The monomer–dimer gas on a three-dimensional net with coordination 4

The infinite net has sites A to E in each cell (r₁,r₂,r₃). The bonds are A–B, A–C(1,−1,0), A–D, A–D(0,0,−1), B–C, B–E, B–E(0,0,−1), C–D(−1,0,0), C–E, D–E and their translates, where a bare letter means cell 0. Dimers cover bonds, no two sharing a site, with activity z = 2. Bound the pressure p = lim (ln Z)/N per site.

Bounds are rounded outwards (lower ones down, upper ones up). Gaps and percentages come from the printed numbers.

By Heilmann–Lieb the matching polynomial's roots are real, with squares x ≤ 4(4 − 1) = 12. So p is the mean of g(x) = ½ ln(1 + 2x), whose derivatives alternate in sign. By Godsil, ⟨xᵏ⟩ counts closed walks of length 2k on the tree of self-avoiding paths.

From A or D, the paths of 1, 2, … steps number 4, 12, 36, 100, 284, and the closed walks of 2, 4, … steps 4, 4² + 4×3 = 28, 4³ + 2×4×12 + 4×3² + 36 = 232, then 2084 and 19624.
From B or E, the paths of 1, 2, … steps number 4, 12, 34, 96, 278, and the closed walks of 2, 4, … steps 4, 4² + 4×3 = 28, 4³ + 2×4×12 + 4×3² + 34 = 230, then 2042 and 19000.
From C, the paths of 1, 2, … steps number 4, 12, 34, 102, 280, and the closed walks of 2, 4, … steps 4, 4² + 4×3 = 28, 4³ + 2×4×12 + 4×3² + 34 = 230, then 2048 and 19152.
With one ring of 3 bonds per cell, the mean first departs from that on the tree of all non-reversing paths at k = 3: 232 − 6×1/5 = 1154/5.

For k = 0, 1, …, the moments mₖ = ⟨xᵏ⟩ begin 1, 4, 28, 1154/5, 2060, 19280, 931286/5, 9204054/5. The means of (12 − x)xᵏ begin 8, 20, 526/5, 3548/5, 5440, 225514/5.

A Gauss, Radau or Lobatto rule replaces the spectrum by a few weighted nodes with the same moments up to order K, fixing none, one or both ends of x's range as nodes. The others are the roots of a polynomial that is orthogonal under the weight which vanishes at those ends. The rule integrates a Hermite interpolant of g, whose remainder has one sign, so rules with a node at 0 give lower bounds and the others upper bounds.
K = 1: Lobatto gives (2/3) g(0) + (1/3) g(12), so p ≥ 0.536.
   Gauss gives g(4), so p ≤ 1.099.
K = 2: Radau gives (3/7) g(0) + (4/7) g(7), so p ≥ 0.773.
   Radau gives (16/19) g(5/2) + (3/19) g(12) ≈ 0.7544 + 0.2541, so p ≤ 1.009.
K = 3: Lobatto gives (92/263) g(0) + 0.5641 g(263/50) + (29/337) g(12) ≈ 0 + 0.689 + 0.138, so p ≥ 0.827.
   Gauss, from the roots of 10x² − 99x + 116, gives 0.63224 g((99 − √5161)/20) + 0.36776 g((99 + √5161)/20) ≈ 0.4150 + 0.5323, so p ≤ 0.948.
K = 4: Radau, from the roots of 870x² − 11110x + 27571, gives 0.2717 g(0) + 0.47206 g(3.3721) + 0.25624 g(9.3981) ≈ 0 + 0.4831 + 0.3825, so p ≥ 0.865.
   Radau, from the roots of 2760x² − 22330x + 19531, gives 0.54790 g(0.99768) + 0.40183 g(7.0929) + 0.050271 g(12) ≈ 0.301 + 0.547 + 0.081, so p ≤ 0.929.
K = 5: Lobatto, from the roots of 19531x² − 213438x + 429724, gives 0.2373 g(0) + 0.43163 g(2.662) + 0.30042 g(8.267) + 0.030643 g(12) ≈ 0 + 0.398 + 0.430 + 0.049, so p ≥ 0.877.
   Gauss, from the roots of 37455x³ − 586230x² + 2255440x − 1251934, gives 0.4495 g(0.6652) + 0.36261 g(5.0643) + 0.18793 g(9.9221) ≈ 0.1901 + 0.4369 + 0.2854, so p ≤ 0.913.
K = 6: Radau, from the roots of 625967x³ − 11598060x² + 60689030x − 77988153, gives 0.1988 g(0) + 0.37113 g(1.911) + 0.28715 g(6.350) + 0.14292 g(10.27) ≈ 0 + 0.292 + 0.376 + 0.219, so p ≥ 0.887.
   Radau, from the roots of 3059233x³ − 42169314x² + 138001222x − 61830543, gives 0.4029 g(0.5308) + 0.3456 g(4.210) + 0.2323 g(9.043) + 0.01919 g(12) ≈ 0.1457 + 0.3876 + 0.3425 + 0.0309, so p ≤ 0.907.

Gaps are relative to the last row's midpoint, p ≈ 0.897, and some odd K are skipped.
K | p ≥ | p ≤ | gap/p
6 | 0.887 | 0.907 | 2.2%
7 | 0.890 | 0.902 | 1.3%
8 | 0.8933 | 0.9002 | 0.77%
10 | 0.8954 | 0.8979 | 0.28%
12 | 0.89618 | 0.89708 | 0.10%
14 | 0.89644 | 0.89679 | 0.039%
16 | 0.89654 | 0.89668 | 0.016%
These rules and 16 exact moments took 4 s. The Mayer series begins 4 − 28 + 4616/15 − 4120 ≈ −3836, with growing terms. Over a range of z, K = 8 gives:
z | p ≥ | p ≤
1/2 | 0.45967 | 0.45985
1 | 0.6598 | 0.6613
2 | 0.8933 | 0.9002
4 | 1.151 | 1.172
8 | 1.424 | 1.471
20 | 1.798 | 1.894

The covered share of the sites is ρ = ⟨zx/(1 + zx)⟩. Its derivatives in x alternate too, and the rules without the top node are Padé approximants. These are the first few.
ρ ≤ 4z/(1 + 4z) ≤ 0.8889
ρ ≥ 4z/(1 + 7z) ≥ 0.5333
ρ ≤ (40z + 116z²)/(10 + 99z + 116z²) ≤ 0.8096
ρ ≥ (3480z + 20080z²)/(870 + 11110z + 27571z²) ≥ 0.6544
ρ ≤ (149820z + 1296180z² + 1251934z³)/(37455 + 586230z + 2255440z² + 1251934z³) ≤ 0.7656
K = 16 gives 0.72553 ≤ ρ ≤ 0.72646. The Bethe approximation, which ignores rings, gives p ≈ 0.8979, and that lies 0.14% of p above the upper bound. As z → ∞, the upper rule for ½⟨ln x⟩ puts the entropy of close-packed dimers at most 0.3179 per site, where the Brègman–Kahn–Lovász bound ln(4!)/8 is 0.3973.